A sum of squares for a Heisenberg magnet on an infinite strip of fused hexagons

Site i has spin sᵢ and spin vector Sᵢ (ħ = 1). H is the sum of h over all shifts of the site numbers by multiples of 4. Enclose the ground-state energy per cell, e₀, for
  (a) h = 4S₁·S₂ + 4S₁·S₃ + 4S₂·S₄ + S₃·S₅ + S₄·S₆, with all spins 1/2
  (b) h = S₁·S₂ + 2S₁·S₃ + 2S₂·S₄ + S₃·S₅ + S₄·S₆, with all spins 1/2

Bounds are rounded outwards (lower ones down, upper ones up). Percentages come from the rounded numbers as printed.

(a) The aim is to write the energy as a constant plus squares A†A, whose means cannot be negative. Write [i j] for 4Sᵢ·Sⱼ. For spins ½, [i j]² = 3 − 2[i j] and [i j][j k] + [j k][i j] = 2[i k]. H is unchanged by shifts. Average the ground state over them, and write ≃ between operators that then have equal means. Let K = 4h = 4[1 2] + 4[1 3] + 4[2 4] + [3 5] + [4 6], and take
  A₁ = 16 + [4 6] + 3[5 6] + 5[6 8]
    A₁² = 361 + 30[4 6] + 78[5 6] + 110[6 8] + 6[4 5] + 10[4 8] + 30[5 8] ≃ 361 + 30[4 6] + 78[1 2] + 110[2 4] + 6[4 5] + 10[4 8] + 30[1 4]
  A₂ = 5[1 4] − 4[2 3]
    A₂² = 123 − 50[1 4] − 40[1 4][2 3] − 32[2 3]
  A₃ = 2 − 4[1 2] − 5[1 4] − 4[2 3]
    A₃² = 175 − 48[1 2] − 70[1 4] − 48[2 3] + 40[2 4] + 32[1 3] + 40[1 4][2 3]
  A₄ = 13 + [3 5] + 2[5 6] + 4[5 7]
    A₄² = 232 + 24[3 5] + 44[5 6] + 72[5 7] + 4[3 6] + 8[3 7] + 16[6 7] ≃ 232 + 24[3 5] + 44[1 2] + 72[1 3] + 4[3 6] + 8[3 7] + 16[2 3]
Let W = 4A₁² + A₂² + A₃² + 5A₄², and compare it with the energy term by term:
operator | coefficient in W | in 120K
[1 2] | 4·78 − 48 + 5·44 = 484 | 480
[1 3] | 32 + 5·72 = 392 | 480
[2 4] | 4·110 + 40 = 480 | 480
[3 5] | 5·24 = 120 | 120
[4 6] | 4·30 = 120 | 120
[4 5] | 4·6 = 24 | 0
[4 8] | 4·10 = 40 | 0
[1 4] | 4·30 − 50 − 70 = 0 | 0
[1 4][2 3] | −40 + 40 = 0 | 0
[2 3] | −32 − 48 + 5·16 = 0 | 0
[3 6] | 5·4 = 20 | 0
[3 7] | 5·8 = 40 | 0
1 | 4·361 + 123 + 175 + 5·232 = 2902 | 0
So 120K ≃ W − 2902 − 4[1 2] + 88[1 3] − 24[4 5] − 40[4 8] − 20[3 6] − 40[3 7]. As ⟨W⟩ ≥ 0 and each bracket is −3 or 1, 4e₀ ≥ (−2902 − 4 − 264 − 24 − 40 − 20 − 40)/120 = −27.45.

For an upper bound, take the state, repeated every four sites, with
  the singlets S₁·S₃ = S₂·S₄ = −3/4
A bond between separate factors of the state gives ⟨Sᵢᶻ⟩⟨Sⱼᶻ⟩. This gives ⟨h⟩ = 4·(−3/4) + 4·(−3/4) = −6.

Hence −6.8625 ≤ e₀ ≤ −6, a gap of 14% of the trial energy's depth below the spectrum's mean (at 0). A ring of 12 sites gives −6.533 (uncertified).

(b) Average as before. Let K = 4h = [1 2] + 2[1 3] + 2[2 4] + [3 5] + [4 6], and take
  A₁ = 6 + [3 5] + 2[5 7]
    A₁² = 51 + 10[3 5] + 16[5 7] + 4[3 7] ≃ 51 + 10[3 5] + 16[1 3] + 4[3 7]
  A₂ = 7 + [4 6] + [5 6] + 2[6 8]
    A₂² = 67 + 12[4 6] + 12[5 6] + 20[6 8] + 2[4 5] + 4[4 8] + 4[5 8] ≃ 67 + 12[4 6] + 12[1 2] + 20[2 4] + 2[4 5] + 4[4 8] + 4[1 4]
  A₃ = [3 5] + 2[3 7]
    A₃² = 15 − 2[3 5] + 4[5 7] − 8[3 7] ≃ 15 − 2[3 5] + 4[1 3] − 8[3 7]
Let W = 4A₁² + 3A₂² + 2A₃²:
operator | in W | in 36K
[1 2] | 3·12 = 36 | 36
[1 3] | 4·16 + 2·4 = 72 | 72
[2 4] | 3·20 = 60 | 72
[3 5] | 4·10 + 2·(−2) = 36 | 36
[4 6] | 3·12 = 36 | 36
[3 7] | 4·4 + 2·(−8) = 0 | 0
[4 5] | 3·2 = 6 | 0
[4 8] | 3·4 = 12 | 0
[1 4] | 3·4 = 12 | 0
1 | 4·51 + 3·67 + 2·15 = 435 | 0
So 36K ≃ W − 435 + 12[2 4] − 6[4 5] − 12[4 8] − 12[1 4]. Thus 4e₀ ≥ (−435 − 36 − 6 − 12 − 12)/36 = −167/12 ≥ −13.9167.

For an upper bound, take the state, repeated every four sites, with
  the singlets S₁·S₃ = S₂·S₄ = −3/4
This gives ⟨h⟩ = 2·(−3/4) + 2·(−3/4) = −3.

Hence −3.4792 ≤ e₀ ≤ −3, a gap of 16% of the trial energy's depth below the spectrum's mean (at 0). A ring of 12 sites gives −3.190.